The low levels of He₂H₆⁹⁺ as a bicapped trigonal antiprism

Nuclei 1–3 (charge 1) are at height z = 0.48, 0.72 from the z axis, at azimuths 0°, 120° and 240°; nuclei 4–6 (charge 1) are at height z = −0.48, 0.72 from the z axis, at azimuths 60°, 180° and 300°; nucleus 7 (charge 2) is at (0,0,1.92); nucleus 8 (charge 2) is at (0,0,−1.92). They are held fixed. An electron in ℝ³, at distances r₁, …, r₈ from them, has H = −½Δ − 1/r₁ − … − 1/r₆ − 2/r₇ − 2/r₈ in atomic units. Which levels lie below −4.35125, and in what order?

Bounds are rounded outwards (lower ones down, upper ones up). Gaps come from the printed bounds.

The point group D₃d makes the sites within {1–6} and {7,8} equivalent. Its 6 symmetry sectors are named here by a function that belongs to each, about the centroid, (s) being the invariant one and φ the azimuth; (x,y) and (xy) are 2-fold. The second level of (s) is called 2(s). One s orbital on each of the 8 sites spans 2×(s), (x,y), 2×(z) and (xy), and the 24 p orbitals span 3×(s), 4×(x,y), 3×(z), 4×(xy), (sin 3φ) and (z sin 3φ).

The table gives the distances Rᵢⱼ and, from their unrounded values, the potential of the other charges Zⱼ and ⟨H⟩ (rounded up) in each nucleus's own 1s orbital.
site | to 1 | to 2 | to 3 | to 4 | to 5 | to 6 | to 7 | to 8 | Σ Zⱼ/Rᵢⱼ | 1s energy
1 | 0 | 1.25 | 1.25 | 1.2 | 1.73 | 1.2 | 1.61 | 2.51 | 5.89 | −5.56
7 | 1.61 | 1.61 | 1.61 | 2.51 | 2.51 | 2.51 | 0 | 3.84 | 3.58 | −5.56

By Birman–Schwinger, the levels below −(2.95)²/2 are as many as the eigenvalues above 2.95 of Σ ZᵢPᵢₙ/n, where Zᵢ is site i's charge and Pᵢₙ projects on its shell n of Sturmians (hydrogen orbitals with exponent 2.95) in the inner product of −½Δ + 4.35125. Past shell N, replacing 1/n by 0 can only lower that count, and by 1/(N+1) only raise it. The larger count is finite once 10/(N+1) < 2.95, from N = 3 on. Interval arithmetic gives these numbers of levels in each sector, and of states in all:
N | (s) | (x,y) | (z) | others | states | time
2 | ≥0 | ≥0 | ≥0 | ≥0 | ≥0 | 10 ms
3 | 1–5 | 0–2 | 0–4 | 0–2 | 1–17 | 50 ms
4 | 1–2 | 1 | 1–2 | 0–1 | 4–8 | 70 ms
6 | 2 | 1 | 1–2 | 0 | 5–6 | 0.1 s
8 | 2 | 1 | 1–2 | 0 | 5–6 | 0.2 s
12 | 2 | 1 | 2 | 0 | 6 | 2.3 s
So exactly 6 states, not counting spin, lie below −4.35125.

Moving the exponent from 2.95 until a count changes encloses each level E.
level | N=4 (0.2 s) | N=8 (0.4 s) | N=13 (3.5 s) | functions | last gap/(−E)
1(s) | [−7.26, −6.32] | [−7.075, −7.048] | [−7.0673, −7.0607] | 640 | 0.09%
2(s) | [−6.65, −4.04] | [−5.60, −5.22] | [−5.487, −5.406] | 640 | 1%
1(x,y) | [−5.50, −4.37] | [−5.279, −5.240] | [−5.2706, −5.2642] | 1089 | 0.1%
1(z) | [−6.88, −4.91] | [−6.08, −5.90] | [−6.021, −5.982] | 640 | 0.7%
2(z) | [−5.54, −2.75] | [−4.72, −4.31] | [−4.615, −4.536] | 640 | 2%
Of 8 pairs of levels in different sectors, these columns order 2, 7 and 8. N = 13 proves 1(s) < 1(z) < 2(s) < 1(x,y) < 2(z).

The first excitation, to 1(z), costs between 1.03 and 1.09.

With all lengths times 0.5, N = 13 gives 1(s) in [−12.1426, −12.1376], 1(z) in [−9.255, −9.237], 2(s) in [−7.150, −7.117], 1(x,y) in [−7.583, −7.580] and 2(z) in [−4.6717, −4.6619]. So on the way 2(s) crosses 1(x,y).